Weighted clusters for the spin-1/2 XXZ model on the anisotropic kagome lattice, J = (1, 0.6), Δ = −0.5

Spins 1/2 sit on the infinite anisotropic kagome lattice. Its 2D cell has three sites (A, B1, B2), and B1(0,1) is B1 shifted by (0,1) cells. Each cell's six bonds form two symmetry classes:
class 1, J₁ = 1: A–B1, A–B1(0,1), A–B2, A–B2(−1,1) (making a connected net)
class 2, J₂ = 0.6: B1–B2, B1–B2(−1,0) (making chains)
H = Σ J (SˣᵢSˣⱼ + SʸᵢSʸⱼ + Δ SᶻᵢSᶻⱼ) counts each bond once, with Δ = −0.5 and ħ = 1. Bound the ground-state energy per site, e.

Bounds are rounded outwards (lower ones down, upper ones up), and a tiny safety margin can shift even round values. Gaps and percentages come from the printed numbers.

Let t₁, t₂ be the means of ⟨SˣSˣ + SʸSʸ⟩ over each class and z₁, z₂ those of ⟨SᶻSᶻ⟩ over each class. Then e = (4/3)t₁ + 0.4 t₂ − (2/3)z₁ − 0.2 z₂. One bond splits by its total Sᶻ, with levels −0.375, 0.625, −0.125 in class 1; −0.225, 0.375, −0.075 in class 2. Term by term, e ≥ −(4/3) × 0.375 − (2/3) × 0.225 = −0.6500.

Any state bounds e from above. These repeat a unit along the given cell vectors, perhaps with commuting or disjoint gates on top, so that interval arithmetic can evaluate them on the infinite lattice.
optimized unit | repeated by | e ≤
three unentangled spins | (1,0) (0,1) | −0.2388
three spins with 6 commuting gates exp(−iθSᶻSᶻ), one a bond, in local axes | (1,0) (0,1) | −0.2602
one 12-site cluster | (2,0) (0,2) | −0.2563
one 15-site cluster joined by three 4-site gates | (2,−3) (1,1) | −0.2639

For Anderson's cluster bound, spread one cell's total couplings, 4 for t₁, 1.2 for t₂, −2 for z₁ and −0.6 for z₂, over the matching terms in a cluster, to make an operator W. Averaged over its symmetry copies, ⟨W⟩ = 3e in the ground state, so e ≥ λ/3 for its lowest eigenvalue λ. The weights can be tuned, and other terms added with weights that cancel over equivalent places, since neither changes that average. These are six of 50 clusters tried with tuned weights, each the best trade-off of bound and simplicity in its size range, except IV, picked as a weaker contrast:
I, A with its four neighbours: A, B1, B2, B1(0,1), B2(−1,1)
II, a triangle with four of its six neighbours: A, B1, B2, B1(0,1), B2(−1,1), B1(1,0), B2(−1,0)
III, A with its four neighbours and four further sites: A, B1, B2, B1(0,1), B2(−1,1), B1(1,0), B2(−1,0), B2(0,1), B1(−1,1)
IV, A with its four neighbours and four further sites: A, B1, B2, B1(0,1), B2(−1,1), A(0,1), A(0,−1), A(1,−1), A(−1,1)
V, a hexagon with its six neighbours: A, B2, B1(1,0), A(1,0), B2(0,1), B1(0,1), A(0,1), A(1,−1), B1, B2(1,0), B1(1,1), B2(−1,1)
VI, a hexagon with four of its six neighbours and four further sites: A, B2, B1(1,0), A(1,0), B2(0,1), B1(0,1), B1, B2(1,0), B1(1,1), B2(−1,1), A(0,−1), A(1,1), A(−1,1), A(2,−1)

The table has certified lower bounds on e, with the number of free weights in brackets. The gap is from a row's best bound to the best trial state's energy, relative to that energy's magnitude, 0.2639.
cluster | sites | bonds by class | equal weights | tuned weights | added pair terms | added four-site terms | gap | seconds
I | 5 | 4+2 | −0.2751 | none free | none free | none free | 4.2% | <0.1
II | 7 | 4+4 | −0.3655 | −0.2706 (6) | none free | −0.2705 (17) | 2.5% | 0.3
III | 9 | 4+6 | −0.3954 | −0.2701 (2) | −0.2699 (4) | −0.2698 (5) | 2.2% | 0.7
IV | 9 | 8+2 | −0.3565 | −0.2741 (2) | none free | none free | 3.9% | 0.7
V | 12 | 12+6 | −0.2737 | −0.2694 (6) | −0.2690 (10) | not run | 1.9% | 2
VI | 14 | 12+6 | −0.3599 | −0.2693 (6) | −0.2692 (12) | not run | 2.0% | 11
On V, tuned weights close 44% of the gap from −0.2737 and added pair terms 4.1%. The 7 sites of II beat the 9 of IV by 0.0036.

Number the sites of II from 1 to 7. Each row's terms share its weight evenly.
for | terms | equal weight | mean in a ground state of that W | tuned weight
t₁ | 1–2, 1–3 | 2 | −0.280 | 2.21
t₁ | 1–4, 1–5 | 2 | −0.298 | 1.79
t₂ | 2–3 | 0.3 | 0.216 | 0.8
t₂ | 2–7, 3–6 | 0.6 | −0.332 | −0.25
t₂ | 4–5 | 0.3 | 0.237 | 0.65
z₁ | 1–2, 1–3 | −1 | −0.044 | −1.12
z₁ | 1–4, 1–5 | −1 | −0.057 | −0.88
z₂ | 2–3 | −0.15 | 0.015 | −0.16
z₂ | 2–7, 3–6 | −0.3 | −0.086 | −0.35
z₂ | 4–5 | −0.15 | 0.013 | −0.09
Equal weights let t₂ be −0.332 on 2–7 but 0.237 on the equivalent 4–5. Tuning gives these two terms the weights −0.13 and 0.65, and both means become 0.168 in a mixture of the tuned W's lowest states. For total Sᶻ = 1/2, 3/2, 5/2, 7/2, W's lowest levels are −0.8119, −0.8117, −0.8056, −0.6500. With these rounded weights, interval Cholesky factorization proves W ≥ −0.8120, so e ≥ −0.2707. The table's −0.2706 comes from a separate certificate, with the weights tuned to seven decimals.

The best lower bound is the table's entry for V with added pair terms, whose certificate isn't printed. So −0.2690 ≤ e ≤ −0.2639, which is 0.0251 to 0.0302 below the unentangled state's −0.2388. Diagonalizing 12 sites with periods (2,0) (1,−2) gives an uncertified −0.2678.
uncertified mean | optimum of cluster V | best trial state | difference × coefficient in e
t₁ | −0.2702 | −0.2567 | 0.0180
t₂ | 0.1708 | 0.1645 | −0.0025
z₁ | −0.0495 | −0.0360 | −0.0090
z₂ | 0.0503 | 0.0573 | −0.0014
The last column adds up to 0.0051, which is cluster V's gap.

Retuning cluster V, without added terms, at other values of Δ gives these bounds, beside its uncertified means:
Δ | e ≥ | t₁ | t₂ | z₁ | z₂
−1.1 | −0.4767 | 0.00 | 0.00 | 0.25 | 0.25
−0.9 | −0.3901 | 0.00 | 0.00 | 0.25 | 0.25
−0.7 | −0.3034 | 0.00 | 0.00 | 0.25 | 0.25
−0.3 | −0.2800 | −0.28 | 0.18 | −0.06 | 0.03
−0.1 | −0.2935 | −0.28 | 0.18 | −0.06 | 0.02
0.3 | −0.3295 | −0.25 | 0.08 | −0.07 | −0.04
Used as a trial state at another Δ, the original ground state has energy e + ((4/3)z₁ + 0.4 z₂)(Δ + 0.5), which can't be below that row's bound. Since e ≤ −0.2639, Δ = −0.1 gives (4/3)z₁ + 0.4 z₂ ≥ (−0.2935 + 0.2639)/0.4 ≥ −0.074 and Δ = −0.7 gives (4/3)z₁ + 0.4 z₂ ≤ (−0.3034 + 0.2639)/(−0.2) ≤ 0.198.